Moment hierarchy for the spin-1/2 XYZ model on the simplex-decorated hyperoctagon lattice, J = (1, 1), η = 0.8, Δ = 0.2

Spins 1/2 with Pauli matrices X, Y, Z sit on the infinite hyperoctagon lattice with every site replaced by a fully connected group of sites, one for each of its bonds. Its 3D cell has twelve sites (A1 to A12), and A11(0,0,1) is A11 shifted by (0,0,1) cells. Each cell's 18 bonds form two symmetry classes:
class 1, J₁ = 1: A1–A9, A1–A11, A2–A3, A2–A4, A3–A4, A5–A7, A5–A8, A6–A10, A6–A12, A7–A8, A9–A11, A10–A12 (making triangles)
class 2, J₂ = 1: A1–A2, A3–A5, A4–A6, A7–A11(0,0,1), A8–A10(−1,0,0), A9–A12(0,1,0) (making dimers)
H = Σ J (XᵢXⱼ + η YᵢYⱼ + Δ ZᵢZⱼ) counts each bond once, with η = 0.8 and Δ = 0.2. Bound the ground-state energy per site, e.

Bounds and proved ranges are rounded outwards (lower ends down, upper ends up). Gaps and percentages come from the printed numbers.

Let x₁, x₂ be the means of ⟨XX⟩ over each class, y₁, y₂ those of ⟨YY⟩ over each class and z₁, z₂ those of ⟨ZZ⟩ over each class. Then e = x₁ + 0.5 x₂ + 0.8 y₁ + 0.4 y₂ + 0.2 z₁ + 0.1 z₂. One bond splits into blocks with ZZ = −1 and 1, with levels −2, 1.6, 0, 0.4. Term by term, e ≥ −(3/2) × 2 = −3.0000.

Any state bounds e from above. These repeat a unit along the given cell vectors, perhaps with commuting or disjoint gates on top, so that interval arithmetic can evaluate them on the infinite lattice.
optimized unit | repeated by | e ≤
24 unentangled spins | (1,1,2) (1,0,0) (0,1,0) | −0.9009
twelve spins with 18 commuting gates exp(−iθSᶻSᶻ), one a bond, in local axes | (1,0,0) (0,1,0) (0,0,1) | −1.1511
one 12-site cluster | (1,0,0) (0,1,0) (0,0,1) | −1.1558
one 12-site cluster joined by three 4-site gates | (1,0,0) (0,1,0) (0,0,1) | −1.2295

The matrix ⟨P†Q⟩ over any list of operators is positive semidefinite in every state. A ground state averaged over symmetries keeps its energy, so entries can be equated under translations and 24 point operations, and many vanish or coincide by spin symmetries and time reversal. Optimizing over the remaining entries, or moments, is a semidefinite program, whose dual certificate is verified in interval arithmetic. The list is centred on A1, with 1 included, and reach is the sum of an operator's sites' distances from the centre, in bonds. For example, with A1, A9, A2, A11 as sites 0 to 3, the matrix's real part includes
P \ Q | X₀ | X₁ | X₂ | iZ₀Y₂ | iZ₀Y₃
X₀ | 1 | x₁ | x₂ | y₂ | y₁
X₁ | x₁ | 1 | ⟨X₁X₂⟩ | 0 | 0
X₂ | x₂ | ⟨X₁X₂⟩ | 1 | −z₂ | 0
iZ₀Y₂ | y₂ | 0 | −z₂ | 1 | ⟨Y₂Y₃⟩
iZ₀Y₃ | y₁ | 0 | 0 | ⟨Y₂Y₃⟩ | 1

rung | operators added (how many) | moments | e ≥ | relative gap to −1.2295 | seconds
1 | X, Y, Z to reach 1 (12); H's own bond strings to reach 1 (9) | 9 | −1.4533 | 18% | <0.1
2 | X, Y, Z to reach 5 (102); H's own bond strings to reach 6 (51) | 378 | −1.4288 | 16% | 0.1
3 | other Pauli strings on bonds to reach 4 (54) | 465 | −1.3599 | 11% | 0.2
4 | products of spins two steps apart to reach 3 (72) | 807 | −1.3494 | 9.8% | 0.6
5 | three-spin products to reach 2 (81) | 1374 | −1.3231 | 7.6% | 2
6 | H's own bond strings to reach 10 (129); other Pauli strings on bonds to reach 8 (162); three-spin products to reach 5 (270) | 4329 | −1.2987 | 5.6% | 24
Three-spin products live on connected triples.

Starting from rung 5's −1.3231, each group of operators is either dropped or extended by one shell, and the extensions' gains were used to choose rung 6:
operators | e ≥ if dropped | next reach (how many) | moments | e ≥ if extended
X, Y, Z | −1.3341 | 6 (150) | 1905 | −1.3212
H's own bond strings | −1.3254 | 7 (75) | 1653 | −1.3187
other Pauli strings on bonds | −1.3349 | 5 (90) | 1590 | −1.3133
products of spins two steps apart | −1.3306 | 4 (126) | 1767 | −1.3220
three-spin products | −1.3494 | 3 (189) | 1626 | −1.3105
Dropping three-spin products costs most, 0.0263 or 28% of that rung's gap. Of the extensions that were run, that of three-spin products gains most, 0.0126 or 13% of that rung's gap.

Rung 6 raises the −3.0000 found by hand to −1.2987, with a separate certificate that isn't printed. So −1.2987 ≤ e ≤ −1.2295, which is 0.3286 to 0.3978 below the unentangled state's −0.9009. Diagonalizing 12 sites with periods (1,0,0) (0,1,0) (0,0,1) gives an uncertified −1.3057, which the lower bound rules out for the infinite lattice. Minimizing and maximizing a mean under rung 5 and e ≤ −1.2295 bounds it too.
symmetry-averaged mean | rung 6, uncertified | best trial state | proved range
x₁ | −0.280 | −0.251 | −0.334 to −0.119
x₂ | −0.837 | −0.874 | −0.993 to −0.535
y₁ | −0.240 | −0.201 | not run
y₂ | −0.765 | −0.719 | not run
z₁ | −0.168 | −0.132 | not run
z₂ | −0.678 | −0.663 | −0.913 to −0.371
XX on A1–A3 (2 steps) | 0.218 | not run | 0.011 to 0.326
XX on A1–A5 (3 steps) | −0.216 | not run | −0.373 to 0.227
XX on A1–A8(0,0,−1) (3 steps) | −0.093 | not run | −0.730 to 0.518
XX on A1–A8 (4 steps) | 0.090 | not run | not run
XX on A1–A7 (4 steps) | 0.090 | not run | not run

At other values of Δ, rung 5 and a state with commuting gates, its repeating unit and angles chosen afresh for each row, give these bounds, beside some of the rung's uncertified means:
Δ | e ≥ | e ≤ | relative gap | z₁ | z₂ | XX on A1–A3
−0.4 | −1.0519 | −0.9519 | 11% | −0.04 | −0.63 | 0.28
−0.2 | −1.1310 | −1.0062 | 12% | −0.11 | −0.65 | 0.26
0 | −1.2225 | −1.0739 | 14% | −0.15 | −0.67 | 0.24
0.4 | −1.4309 | −1.2346 | 16% | −0.21 | −0.70 | 0.21
0.6 | −1.5456 | −1.3227 | 17% | −0.23 | −0.72 | 0.19
1 | −1.7946 | −1.5095 | 19% | −0.27 | −0.77 | 0.16